A sum of squares for two coupled anharmonic coordinates

(a) A particle in two dimensions has H = −∇² + V with V = x⁴/4 + 2x²y² + x² + 4y² (ħ²/2m = 1). E₀ is its lowest energy. Enclose E₀ between a sum of squares and a Gaussian.
(b) As in (a), with V = x⁴/4 + 2x²y² + 2x² + 4y².
(c) As in (a), with V = x⁴/4 + 2x²y² + 9x² + 4y².

Bounds are rounded outwards (lower ones down, upper ones up). Gaps and percentages come from the rounded numbers as printed.

(a) For any real vector field W, H = ΣAᵢ†Aᵢ + U with Aᵢ = ∂ᵢ + Wᵢ and U = V + div W − |W|². So E₀ ≥ min U.

W = (5x/4, 5y/4) has div W = 5/2 and |W|² = 25x²/16 + 25y²/16, so
  U = x⁴/4 + 2x²y² − 9x²/16 + 39y²/16 + 5/2
    = (1/4)(x² − 9/8)² + 2x²y² + 39y²/16 + 559/256
and E₀ ≥ 559/256 > 2.183.

W = (7x/6, 2y) has div W = 19/6 and |W|² = 49x²/36 + 4y², so
  U = x⁴/4 + 2x²y² − 13x²/36 + 19/6
    = (1/4)(x² − 13/18)² + 2x²y² + 3935/1296
and E₀ ≥ 3935/1296 > 3.036.

Upper bound. Let ψ² be Gaussian with variances (α, β) and mean 0, so that its kinetic energy is 1/(4α) + 1/(4β). Here ⟨V⟩ = 3α²/4 + 2αβ + α + 4β. With α = 1/3 and β = 1/4, E₀ ≤ (3/4 + 1) + (1/12 + 1/6 + 1/3 + 1) = 10/3 < 3.334.

So 3.036 ≤ E₀ ≤ 3.334, a gap of 9.0% of the zero-point energy. Numerically (uncertified) E₀ ≈ 3.3160. On the same scale the lower bounds 2.183 and 3.036 miss it by 34% and 8.4%, and the upper by 0.54%.

(b) W = (3x/2, 3y/2) has div W = 3 and |W|² = 9x²/4 + 9y²/4, so
  U = x⁴/4 + 2x²y² − x²/4 + 7y²/4 + 3
    = (1/4)(x² − 1/2)² + 2x²y² + 7y²/4 + 47/16
and E₀ ≥ 47/16 > 2.937.

W = (3x/2, 2y) has div W = 7/2 and |W|² = 9x²/4 + 4y², so
  U = x⁴/4 + 2x²y² − x²/4 + 7/2
    = (1/4)(x² − 1/2)² + 2x²y² + 55/16
and E₀ ≥ 55/16 > 3.437.

Upper bound. Here ⟨V⟩ = 3α²/4 + 2αβ + 2α + 4β. With α = 1/3 and β = 1/4, E₀ ≤ (3/4 + 1) + (1/12 + 1/6 + 2/3 + 1) = 11/3 < 3.667.

So 3.437 ≤ E₀ ≤ 3.667, a gap of 6.3% of the zero-point energy. Numerically (uncertified) E₀ ≈ 3.6402. On the same scale the lower bounds 2.937 and 3.437 miss it by 19% and 5.6%, and the upper by 0.74%.

(c) W = (2x, 2y) has div W = 4 and |W|² = 4x² + 4y², so
  U = x⁴/4 + 2x²y² + 5x² + 4
and E₀ ≥ 4.

W = (3x, 2y) has div W = 5 and |W|² = 9x² + 4y², so
  U = x⁴/4 + 2x²y² + 5
and E₀ ≥ 5.

Upper bound. Here ⟨V⟩ = 3α²/4 + 2αβ + 9α + 4β. With α = 1/6 and β = 1/4, E₀ ≤ (3/2 + 1) + (1/48 + 1/12 + 3/2 + 1) = 245/48 < 5.105.

So 5.000 ≤ E₀ ≤ 5.105, a gap of 2.1% of the zero-point energy. Numerically (uncertified) E₀ ≈ 5.0990. On the same scale the lower bounds 4.000 and 5.000 miss it by 22% and 1.9%, and the upper by 0.12%.